Cutting a C₁₂H₁₂ anion with one heptagon into fragments: lower bounds in the Hubbard model

The neutral parent is C₁₂H₁₂, with the SMILES C=CC1=CC(=C)C(=C)C=CC1=C. Its 12 carbons, numbered in that order, have one π orbital each, and the 12 bonds are 1–2–3–4–5–6, 7–8, 9–10–11–12, 3–11, 5–7 and 7–9. The Hamiltonian is H = −t Σ hᵢⱼ + U Σ nᵢ↑nᵢ↓, where hᵢⱼ = Σσ (c†ᵢσ cⱼσ + h.c.) hops along a bond. Here t = 1 and U = 4, so energies are in units of t.

We bound E₀, the lowest energy of this finite lattice model with 13 π electrons, using interacting pieces of at most seven atoms.

Bounds are rounded outwards (lower ones down, upper ones up). Gaps and percentages come from the printed numbers.

From above, the best determinant found gives −2.361 and a Lanczos vector of spin 1/2 over 731,808 determinants gives E₀ ≤ −3.884, with a hopping energy of −11.6. For a lower bound, put xᵢ = nᵢ − 1 and qᵢ = xᵢ²/2. Since Σxᵢ = 1, the on-site terms equal 4Σqᵢ + 2, and any multiple μ(Σxᵢ − 1) can be subtracted. If H is cut into pieces, E₀ is at least the sum of their lowest eigenvalues, each taken over all electron numbers N and spins S (Anderson's bound).

Start with the heptagons with linking pieces. A linking piece is a bond that those rings miss, with its neighbours if that makes at most six. Each term is shared equally among those of the five pieces that contain it. Here μ = 1.2, which leaves a constant of 3.2. Like pieces share a row.

piece | how many | N, S | energy ≥
−(h₁₂ + h₂₃) − 0.5h₃₄ − (1/3)h₃,₁₁ + 4(q₁ + q₂) + (4/3)(q₃ + q₄ + q₁₁) − 1.2(x₁ + x₂) − 0.4(x₃ + x₄ + x₁₁) | 1 | 6, 0 | −1.9830
−0.5(h₃₄ + h₄₅ + h₇₉ + h₁₀,₁₁) − (1/3)(h₃,₁₁ + h₅₇) − h₉,₁₀ + (4/3)(q₃ + q₄ + q₅ + q₇ + q₁₁) + 2(q₉ + q₁₀) − 0.4(x₃ + x₄ + x₅ + x₇ + x₁₁) − 0.6(x₉ + x₁₀) | 1 | 8, 1 | −2.7602
−(1/3)h₃,₁₁ − 0.5h₁₀,₁₁ − h₁₁,₁₂ + (4/3)(q₃ + q₁₁) + 2q₁₀ + 4q₁₂ − 0.4(x₃ + x₁₁) − 0.6x₁₀ − 1.2x₁₂ | 2 | 4, 1 | −1.3160
−0.5h₄₅ − h₅₆ − (1/3)h₅₇ + (4/3)(q₄ + q₅ + q₇) + 4q₆ − 0.4(x₄ + x₅ + x₇) − 1.2x₆ | 1 | 4, 1 | −1.3444

So E₀ ≥ 3.2 − 1.9830 − 2.7602 − 2×1.3160 − 1.3444 = −5.5196. The pieces' ground states disagree: ⟨h₄₅⟩ is 0.75 in {4, 5, 6, 7} but 1.19 in {3, 4, 5, 7, 9, 10, 11} (the trial state has 0.89), and ⟨q₃⟩ is 0.020 in {3, 10, 11, 12} but 0.216 in {1, 2, 3, 4, 11} (the trial state has 0.160). Moving a little of a term to the piece where it contributes the higher energy raises the sum.

The next table tunes the shares, then adds a free-electron piece that spans the whole graph (its minimum is −Σ|one-electron levels|), and then lets overlapping pieces trade terms Sᵢ·Sⱼ, xᵢxⱼ and longer hops that cancel in the sum. Each entry has its own tuned μ. A piece that lies inside a larger one is dropped.

pieces | how many | atoms in each | equal | tuned | free piece | trades | gap/hopping energy | seconds
bonds | 12 | 2 | −11.40 | −11.21 | −7.80 | −7.80 | 34% | 1.6
stars (an atom and its neighbours) | 8 | 3–4 | −5.87 | −5.08 | −5.08 | −5.04 | 10% | 3.0
connected triples | 16 | 3 | −7.14 | −6.43 | −6.19 | −6.05 | 19% | 5.2
heptagons with linking pieces | 5 | 4–7 | −5.52 | −4.70 | −4.70 | −4.61 | 6.3% | 100
connected sets of four | 23 | 4 | −6.87 | −4.96 | −4.96 | −4.80 | 7.9% | 22
bonds with all their neighbours | 8 | 4–6 | −5.66 | −4.59 | −4.59 | −4.42 | 4.6% | 17

For the bonds with all their neighbours, the three steps remove 60%, 0% and 10% of the equal shares' gap. The bonds with all their neighbours end above the heptagons with linking pieces, although the latter have up to seven atoms.

Here is a whole certificate on the bonds with all their neighbours, with the shares from the column “tuned” rounded. Here μ = 1.1, which leaves a constant of 3.1. Three pieces are left with no terms. A piece's slack is its mean in the trial state less its bound.

piece | copies | N, S | energy ≥ | slack
−(h₁₂ + h₂₃) − 0.65h₃₄ − 0.4h₃,₁₁ + 4(q₁ + q₂) + 3q₃ + 1.25q₄ + 0.45q₁₁ − 1.1(x₁ + x₂) − 0.8x₃ − 0.35x₄ − 0.05x₁₁ | 1 | 5, 1/2 | −1.997 | 0.182
−0.35(h₃₄ + h₅₇) − 0.85h₄₅ − 0.75h₅₆ + 0.4q₃ + 2.45q₄ + 2.8q₅ + 3.05q₆ + 0.3q₇ − 0.2x₃ − 0.65x₄ − 0.8x₅ − 0.85x₆ − 0.05x₇ | 1 | 6, 0 | −1.486 | 0.158
−0.6h₃,₁₁ − 0.5h₉,₁₀ − (h₁₀,₁₁ + h₁₁,₁₂) + 0.6q₃ + 0.7q₉ + 3.2q₁₀ + 3.55q₁₁ + 4q₁₂ − 0.1x₃ − 0.4x₉ − 0.75x₁₀ − 1.05x₁₁ − 1.1x₁₂ | 1 | 6, 0 | −1.991 | 0.183
−0.15h₄₅ − 0.25(h₅₆ + h₅₇) − 0.2h₇₈ − 0.1h₇₉ + 0.3q₄ + 0.85q₅ + 0.95q₆ + 0.75q₇ + 0.8q₈ + 0.15q₉ − 0.1x₄ − 0.25(x₅ + x₆ + x₈) − 0.2x₇ − 0.05x₉ | 1 | 8, 0 | −0.585 | 0.045
−0.4h₅₇ − 0.8h₇₈ − 0.9h₇₉ − 0.5h₉,₁₀ + 0.35q₅ + 2.95q₇ + 3.2q₈ + 3.15q₉ + 0.8q₁₀ − 0.05x₅ − 0.85(x₇ + x₈) − 0.65x₉ − 0.35x₁₀ | 1 | 5, 1/2 | −1.649 | 0.156

So E₀ ≥ 3.1 − 1.997 − 1.486 − 1.991 − 0.585 − 1.649 = −4.608. The slacks add up to 0.724, which is this certificate's gap, and 25% of that lies in the piece on {3, 9, 10, 11, 12}. The best entry in the table of all the cuts gives −4.42 ≤ E₀ ≤ −3.884.